Replacing the long-range repulsion in a six-dot piece of the triangular lattice by a short-range lower bound

The dots, with one orbital each, lie on a triangular grid:

 1   2   3
   4   5   6

The nine nearest-neighbour bonds are 1–2–3, 4–5–6, 1–4, 2–4, 2–5, 3–5 and 3–6. The Hamiltonian is H = −t Σ hᵢⱼ + U Σ nᵢ↑nᵢ↓ + Σ Vᵢⱼnᵢnⱼ, where hᵢⱼ = Σσ (c†ᵢσ cⱼσ + h.c.) hops along a bond. Here t = 1 and U = 6, so energies are in units of t. The last sum has each pair of dots once. At r spacings apart, Vᵢⱼ is 3/r rounded to 0.01.

E₀ is the lowest energy of this finite extended Hubbard model with six electrons. How much of the repulsion can a short-range model keep, while staying below it as an operator?

Bounds are rounded outwards (lower ones down, upper ones up), and the uniform repulsion W is rounded down. Errors come from the printed numbers.

Up to one-body terms the repulsion is ½Σᵢⱼ Vᵢⱼnᵢnⱼ, with Vᵢᵢ = U. Its rows for inequivalent dots are:
dot 1: 6.00, 3.00, 1.50, 3.00, 1.73, 1.13
dot 2: 3.00, 6.00, 3.00, 3.00, 3.00, 1.73
dot 3: 1.50, 3.00, 6.00, 1.73, 3.00, 3.00

Put xᵢ = nᵢ − ρᵢ, with ρ = (1.41, 0.53, 1.06, 1.06, 0.53, 1.41) rounded from the symmetry-averaged density of H's numerical ground state, so that Σxᵢ = 0; all eigenvalues below are on such neutral vectors. If V − W is positive semidefinite on them, dropping ½x·(V − W)x can only lower the energy. This is Onsager's argument, and it leaves the repulsion W and a one-body potential. The simpler model's ground state, tried in the full H, also gives an upper bound. A uniform on-site W can be as large as V's least eigenvalue, 2.083, whose charge pattern is (0.38, −0.53, 0.26, −0.26, 0.53, −0.38). With W = 2.08, the dropped term's mean in H's numerical ground state is spread over V's eigenvectors as follows.

eigenvalue v | ⟨x²⟩ along it | ½(v − 2.08)⟨x²⟩
2.083 | 0.5007 | 0.001
2.314 | 0.4385 | 0.051
3.439 | 0.3431 | 0.233
3.657 | 0.3360 | 0.265
6.400 | 0.1717 | 0.371

A small semidefinite program then chooses, for each of two ranges, a W that is positive semidefinite on neutral vectors and makes that mean nearly least, and V − W ⪰ 0 is checked exactly after rounding. The table has one entry of each symmetry class where some W isn't 0.

dot or pair | V | W on-site | W up to one bond
1 | 6.00 | 2.15 | 4.78
2 | 6.00 | 1.83 | 3.67
3 | 6.00 | 2.56 | 4.20
1–2 | 3.00 | 0 | 1.24
1–4 | 3.00 | 0 | 1.57
2–3 | 3.00 | 0 | 0.95
2–4 | 3.00 | 0 | 0.97
2–5 | 3.00 | 0 | 0.69

Each interacting model's energy is certified by Cholesky factorization in every spin sector, in about 0.06 s. The best determinant found, with Sᶻ = 1, gives 30.676, which is 0.245 above the last row's upper bound. Errors are measured from that bound, as shares of this correlation energy.

W | largest eigenvalue of V − W | dropped term's mean in H's state | Σ⟨nᵢ↑nᵢ↓⟩ in the simpler model | E₀ ≥ | E₀ ≤ | lower bound's error
none (Hartree) | 6.40 | 2.783 | 1.78 | 26.898 | 31.598 | 1442%
uniform on-site | 4.32 | 0.921 | 1.30 | 29.401 | 30.572 | 420%
on-site | 4.17 | 0.850 | 1.29 | 29.484 | 30.558 | 387%
up to one bond | 0.16 | 0.034 | 1.28 | 30.395 | 30.431 | 15%
all of V | 0.00 | 0.000 | 1.28 | 30.430 | 30.431 | –

Cutting V off in the fluctuations x, while keeping the one-body potential, isn't safe. Taking U alone or U and the bonds' Vᵢⱼ as W leaves least eigenvalues of −3.92 and −3.38 in V − W, and gives energies of about 32.679 and 30.390, the first of which is above E₀.